Ground state of a quantum graph with one independent loop and nine Dirichlet ends

The wires are AB, AC, BE, BF, CD, CF, EG, GH, GI, HJ, IK, KL, LM, AO, EO, FO, HO, IO, KO, LO, MO, MO of length 1. On each, the Hamiltonian is −d²/dx². At an end marked O, ψ = 0. At the vertices A to M, ψ is continuous and its outgoing slopes add up to zero. Bound the lowest level λ₁.

Bounds are rounded outwards (lower ones down, upper ones up), and the tabulated energies are rounded up. Gaps come from the printed bounds.

The total length is 22, and cutting CD or HJ would isolate a part from O, so rearrangement onto an interval with one free end gives λ₁ ≥ π²/1936 ≥ 0.00509.

The torsion function w solves −w″ = 1. Its vertex values, named after the vertices, obey Σ(own − neighbour's)/ℓ = Σℓ/2, summed over a vertex's wires, of lengths ℓ:

6A − 2B − 2C = 3
−2A + 6B − 2E − 2F = 3
−2A + 6C − 2D − 2F = 3
−2C + 2D = 1
−2B + 6E − 2G = 3
−2B − 2C + 6F = 3
−2E + 6G − 2H − 2I = 3
−2G + 6H − 2J = 3
−2G + 6I − 2K = 3
−2H + 2J = 1
−2I + 6K − 2L = 3
−2K + 6L − 2M = 3
−2L + 6M = 3

So (A, B, C, D, E, F, G, H, I, J, K, L, M) = (1814, 2053, 2444, 2759, 1586, 1814, 1760, 1510, 1239, 1825, 1012, 852, 599)/630.

wire | ℓ | w, with x from the first end | maximum | ∫w | ∫w²
AB | 1 | 907/315 + 277x/315 − x²/2 | 3.266 at x = 277/315 | 3.1524 | 9.951
AC | 1 | 907/315 + 3x/2 − x²/2 | 3.879 at C | 3.4627 | 12.075
BE | 1 | 2053/630 − 76x/315 − x²/2 | 3.259 at B | 104/35 | 8.877
BF | 1 | 2053/630 + 38x/315 − x²/2 | 3.266 at x = 38/315 | 3.1524 | 9.951
CD | 1 | 1222/315 + x − x²/2 | 4.379 at D | 4.2127 | 17.769
CF | 1 | 1222/315 − x/2 − x²/2 | 3.879 at C | 3.4627 | 12.075
EG | 1 | 793/315 + 163x/210 − x²/2 | 2.819 at x = 163/210 | 2.7389 | 7.509
GH | 1 | 176/63 + 13x/126 − x²/2 | 2.799 at x = 13/126 | 75/28 | 7.189
GI | 1 | 176/63 − 103x/315 − x²/2 | 2.794 at G | 2.4635 | 6.127
HJ | 1 | 151/63 + x − x²/2 | 2.897 at J | 2.7302 | 7.476
IK | 1 | 59/30 + 44x/315 − x²/2 | 1.976 at x = 44/315 | 1.8698 | 3.509
KL | 1 | 506/315 + 31x/126 − x²/2 | 1.637 at x = 31/126 | 1.5627 | 2.449
LM | 1 | 142/105 + 31x/315 − x²/2 | 1.357 at x = 31/315 | 1.2349 | 1.540
AO | 1 | 907/315 − 1499x/630 − x²/2 | 2.879 at A | 1.5230 | 3.012
EO | 1 | 793/315 − 1271x/630 − x²/2 | 2.517 at E | 1.3421 | 2.331
FO | 1 | 907/315 − 1499x/630 − x²/2 | 2.879 at F | 1.5230 | 3.012
HO | 1 | 151/63 − 239x/126 − x²/2 | 2.397 at H | 1.2817 | 2.123
IO | 1 | 59/30 − 22x/15 − x²/2 | 59/30 at I | 16/15 | 1.461
KO | 1 | 506/315 − 697x/630 − x²/2 | 1.606 at K | 0.8865 | 1.002
LO | 1 | 142/105 − 179x/210 − x²/2 | 1.352 at L | 0.7595 | 0.731
MO | 1 | 599/630 − 142x/315 − x²/2 | 0.9508 at M | 0.5587 | 0.389
MO | 1 | 599/630 − 142x/315 − x²/2 | 0.9508 at M | 0.5587 | 0.389

For a positive function, the least value of −w″/w is a lower bound (Barta), so λ₁ ≥ 1/max w ≥ 0.2283. As a trial state, w gives λ₁ ≤ ∫w/∫w² ≈ 45.193/120.95, at most 0.3737.

Grounding one more vertex (ψ = 0 there) gives a lowest level of at most λ₂. The new torsion function peaks at 2.750 for A, 11/4 for B, 2.772 for C, 2.830 for D, 15/4 for E, 2.750 for F, 41/10 for G, 4.271 for H, 30/7 for I, 4.328 for J, 4.349 for K, 201/46 for L and 4.377 for M. With B grounded it has A = 5/4, C = 9/4, D = 11/4, E = 1447/1178, F = 5/4, G = 1287/589, H = 2465/1178, I = 2043/1178, J = 1527/589, K = 894/589, L = 777/589, M = 1107/1178 and peaks at D, so Barta gives λ₂ ≥ 0.363.

With more digits, the energy of w is 45.1929/120.946 ≈ 0.373662, and its variance is 22/120.946 − 0.373662² ≈ 0.042276. Temple's inequality needs λ₂ above that energy, so 0.363 is of no use with w. Each further step solves −v″ = w and replaces w by v. The table gives its energy and variance, and Temple's bound both with λ₂ ≥ 0.363 and with λ₂ ≥ 0.542, which an exact count of levels proves.

step | upper | variance | lower, with 0.363 | with 0.542 | smaller gap/upper | time so far
1 | 0.3737 | 0.042276 | no bound | 0.1225 | 67% | <1 ms
2 | 0.338643 | 0.003618 | 0.1901 | 0.3208 | 5.3% | 3 ms
3 | 0.330344 | 0.000962 | 0.3008 | 0.3257 | 1.4% | 6 ms
4 | 0.32775 | 0.000313 | 0.3188 | 0.3262 | 0.47% | 10 ms

With the bound on λ₂ at 1.65 times the last energy, this converges slowly. On a wire of length ℓ, a solution of energy k² is fixed by its end values, which allows an exact count. The number of levels below k² is Σ⌊kℓ/π⌋ plus the number of negative Gaussian pivots of the vertex matrix with diagonal Σ cot kℓ and off-diagonals −1/sin kℓ.

Here every kℓ is below π, so only the pivots count.

k | pivots, A to M | count
0.5712 | 4.67, 3.94, 3.80, 0.655, 3.72, 0.306, 2.30, 3.18, 2.49, 0.179, 0.983, 1.19, 1.78 | 0
0.5713 | 4.67, 3.93, 3.80, 0.655, 3.72, 0.305, 2.29, 3.17, 2.47, 0.171, 0.807, 0.429, −3.31 | 1

The count alone gives 0.32626 ≤ λ₁ ≤ 0.32639.